4 fermions (3 up, 1 down) with Coulomb and harmonic forces in 2D

In the 2D continuum (ħ = 1), 4 fermions (3 up, 1 down) have H = Σ pᵢ²/2 + Σ (−1/rᵢⱼ + 2rᵢⱼ²), with 6 pairs. Bound the lowest energy E at zero total momentum.

Final and intermediate bounds are rounded outwards (lower ones down, upper ones up), with their coefficients rounded in the safe direction. Gaps come from the printed numbers.

1. Hall and Post's identity. At zero total momentum Σ pᵢ² = Σ (pᵢ − pⱼ)²/4, so H is 1/2 of a sum over pairs of h = −∇² − 2/r + 4r². Total spin at least 1 makes at least 3·4·2/8 + 1 = 4 of the 6 pairs triplets on average, and those are odd in r. Odd levels lie higher, so that least number is the worst case.

2. A Coulomb envelope. Positive powers of r are convex in 1/r, so they lie above their tangents, and −∇² − g/r ≥ −g²/(2ℓ + 1)² at angular momentum ℓ.
Touching at r = 0.2, h ≥ −∇² + 0.48 − 2.064/r ≥ 0.48 − 2.064²/1 ≥ −3.781 for even pairs.
Touching at r = 0.8, h ≥ −∇² + 7.68 − 6.096/r ≥ 7.68 − 6.096²/9 ≥ 3.550 for odd pairs.
So E ≥ (−3.781) + 2·3.550 ≥ 3.31.

3. Local energies. If φu > 0 and Q = r(h − ε)(φu)/φ ≥ 0, then h ≥ ε at that angular momentum, by Barta's inequality. The polynomial u is the series solution of Q = 0, cut off and rounded down.
Even pairs are lowest at ℓ = 0.
ε = −3.4, φ = exp(−2.1r − 0.5r²): Q = −ru″ − (1 − 4.2r − 2r²)u′ + (0.1 + 0.99r − 4.2r² + 3r³)u.
Then u = 1 + 0.1r gives Q ≥ 1.42r − 3.91r² + 2.58r³ + 0.3r⁴ ≥ r(r − 0.68)²(2.98 + 0.3r), term by term.
ε = −2.98, φ = exp(−2.7r − 0.5r²): Q = −ru″ − (1 − 5.4r − 2r²)u′ + (0.7 − 2.31r − 5.4r² + 3r³)u.
Then u = 1 + 0.7r + 0.49r² gives Q ≥ 0.018r² + 0.0481r³ − 0.546r⁴ + 1.47r⁵ ≥ r²(r − 0.20)²(0.042 + 1.47r), term by term.
ε = −2.942, φ = exp(−3.1r − 0.5r²): Q = −ru″ − (1 − 6.2r − 2r²)u′ + (1.1 − 4.668r − 6.2r² + 3r³)u.
Then u = 1 + 1.1r + 0.8405r² + 0.2457r³ gives Q ≥ 0.00065r² + 0.45883r³ − 1.5839r⁴ + 0.99816r⁵ + 0.7371r⁶ ≥ r³(r − 0.51)²(1.75 + 0.7371r), term by term.
Odd pairs are lowest at ℓ = 1.
ε = 5.18, φ = r·exp(−0.83r − 0.8r²): Q = −ru″ − (3 − 1.66r − 3.2r²)u′ + (0.49 + 0.5311r − 2.656r² + 1.44r³)u.
Then u = 1 + 0.163r gives Q ≥ 0.001 + 0.8815r − 2.048r² + 1.007r³ + 0.2347r⁴ ≥ r(r − 0.796)²(1.380 + 0.2347r), term by term.
ε = 5.29, φ = r·exp(−1.5r − 0.8r²): Q = −ru″ − (3 − 3r − 3.2r²)u′ + (2.5 − 1.14r − 4.8r² + 1.44r³)u.
Then u = 1 + 0.833r + 0.430r² gives Q ≥ 0.001 + 0.0015r + 0.5709r² − 0.2966r³ − 0.8645r⁴ + 0.6192r⁵ ≥ r²(r − 1.08)²(0.4729 + 0.6192r), term by term.
ε = 5.321, φ = r·exp(−1.7r − 0.8r²): Q = −ru″ − (3 − 3.4r − 3.2r²)u′ + (3.1 − 1.811r − 5.44r² + 1.44r³)u.
Then u = 1 + 1.033r + 0.6129r² + 0.1375r³ gives Q ≥ 0.001 + 0.0003r + 0.000047r² + 0.46182r³ − 0.77567r⁴ + 0.13457r⁵ + 0.198r⁶ ≥ r³(r − 0.94)²(0.506 + 0.198r), term by term.
The first polynomials give E ≥ (−3.4) + 2·5.18 = 6.96, and the last E ≥ (−2.942) + 2·5.321 = 7.7.

4. A trial state. Fill the unit oscillator's orbitals, labelled by right and left circular quanta: (0,0) (1,0) (0,1) for spin up; (0,0) for spin down. The pair distribution follows from the form factors ⟨a|e^(ik·r)|b⟩, quoted without e^(−x/2), where x = k²/2. Each mode contributes the Laguerre polynomial Lₙ(y) on the diagonal, and the squared modulus (m!/n!)y^(n−m)[Lₘ^(n−m)(y)]² between m < n quanta, with y = x/2. The squared form factors between different orbitals are x/2 for (0,0)(1,0), (0,0)(0,1); x²/4 for (1,0)(0,1).
The diagonal form factors sum to 4 − x, whose square is 16 − 8x + x².
Exchange removes the sum of all squared moduli, 3 + x² (spin up) and 1 (spin down).
Halving the rest, Σ⟨e^(ik·rᵢⱼ)⟩ = (6 − 4x)e^(−x). By Fourier transformation, xʲe^(−x) adds to ⟨rˢ⟩ the Gaussian's value times (−s/2)(1 − s/2)…(j − 1 − s/2).
In Σ⟨1/rᵢⱼ⟩ the powers of x count as 1, 1/2 times √(π/2), which gives (6 − 2)·√(π/2) ≥ 5.0132.
In Σ⟨rᵢⱼ²⟩ the powers of x count as 1, −1 times 2, which gives (6 + 4)·2 = 20.
No particle can lose a quantum, so the centre of mass is in its ground state, and the relative motion has the oscillator energy 2 + 3 = 5, half of it kinetic.

5. The upper bound. Stretching that state by t gives ⟨H⟩ ≤ 5/(2t²) − 5.0132/t + 40t². At t = 0.43, E ≤ 9.26.

Result: 7.7 ≤ E ≤ 9.26. Relative to the trial state's kinetic energy, (5/2)/0.43² ≈ 13.5, the gaps are 44.1% (Coulomb envelope), 17.0% (first polynomial) and 11.6% (last polynomial). The pair's numerical solution, which guided each ε, would give 7.78 (uncertified).

Second case. 4 fermions (3 up, 1 down) have H = Σ pᵢ²/2 + Σ (−1/rᵢⱼ + 8rᵢⱼ²), with 6 pairs.

1. Hall and Post's identity. At zero total momentum Σ pᵢ² = Σ (pᵢ − pⱼ)²/4, so H is 1/2 of a sum over pairs of h = −∇² − 2/r + 16r². Total spin at least 1 makes at least 3·4·2/8 + 1 = 4 of the 6 pairs triplets on average, and those are odd in r.

2. A Coulomb envelope.
Touching at r = 0.2, h ≥ −∇² + 1.92 − 2.256/r ≥ 1.92 − 2.256²/1 ≥ −3.170 for even pairs.
Touching at r = 0.57, h ≥ −∇² + 15.5952 − 7.926176/r ≥ 15.5952 − 7.926176²/9 ≥ 8.614 for odd pairs.
So E ≥ (−3.170) + 2·8.614 ≥ 14.05.

3. Local energies.
Even pairs are lowest at ℓ = 0.
ε = −1.4, φ = exp(−2.1r − r²): Q = −ru″ − (1 − 4.2r − 4r²)u′ + (0.1 + 0.99r − 8.4r² + 12r³)u.
Then u = 1 + 0.1r gives Q ≥ 1.42r − 7.91r² + 11.1r³ + 1.2r⁴ ≥ 0, as 7.91² ≤ 4·1.42·11.1.
ε = −0.99, φ = exp(−3.5r − r²): Q = −ru″ − (1 − 7r − 4r²)u′ + (1.5 − 7.26r − 14r² + 12r³)u.
Then u = 1 + 1.5r + 1.372r² gives Q ≥ 0.002r + 2.376r² − 7.9848r³ − 1.208r⁴ + 16.464r⁵ ≥ r²(r − 0.428)²(12.88 + 16.464r), term by term.
ε = −0.92, φ = exp(−4.1r − r²): Q = −ru″ − (1 − 8.2r − 4r²)u′ + (2.1 − 11.89r − 16.4r² + 12r³)u.
Then u = 1 + 2.1r + 2.43r² + 1.33r³ gives Q ≥ 0.02r + 0.016r² + 3.618r³ − 14.51r⁴ + 7.348r⁵ + 15.96r⁶ ≥ r³(r − 0.4181)²(20.693 + 15.96r), term by term.
Odd pairs are lowest at ℓ = 1.
ε = 11.9, φ = r·exp(−1.2r − 1.6r²): Q = −ru″ − (3 − 2.4r − 6.4r²)u′ + (1.6 − 0.54r − 7.68r² + 5.76r³)u.
Then u = 1 + 0.53r gives Q ≥ 0.01 + 1.58r − 4.58r² + 1.68r³ + 3.05r⁴ ≥ r(r − 0.55)²(5.03 + 3.05r), term by term.
ε = 12.20, φ = r·exp(−2r − 1.6r²): Q = −ru″ − (3 − 4r − 6.4r²)u′ + (4 − 3.4r − 12.8r² + 5.76r³)u.
Then u = 1 + 1.333r + 0.908r² gives Q ≥ 0.001 + 2.095r² − 2.7672r³ − 3.9444r⁴ + 5.2300r⁵ ≥ r²(r − 0.741)²(3.806 + 5.2300r), term by term.
ε = 12.26, φ = r·exp(−2.4r − 1.6r²): Q = −ru″ − (3 − 4.8r − 6.4r²)u′ + (5.2 − 5.22r − 15.36r² + 5.76r³)u.
Then u = 1 + 1.733r + 1.513r² + 0.6051r³ gives Q ≥ 0.001 + 0.006r + 0.00084r² + 2.4696r³ − 4.7984r⁴ − 0.57946r⁵ + 3.4853r⁶ ≥ r³(r − 0.736)²(4.550 + 3.4853r), term by term.
The first polynomials give E ≥ (−1.4) + 2·11.9 = 22.4, and the last E ≥ (−0.92) + 2·12.26 = 23.6.

4. A trial state. As in the last case.

5. The upper bound. Stretching that state by t gives ⟨H⟩ ≤ 5/(2t²) − 5.0132/t + 160t². At t = 0.32, E ≤ 25.14.

Result: 23.6 ≤ E ≤ 25.14. Relative to the trial state's kinetic energy, (5/2)/0.32² ≈ 24.4, the gaps are 45.5% (Coulomb envelope), 11.2% (first polynomial) and 6.3% (last polynomial). The pair's numerical solution would give 23.80 (uncertified).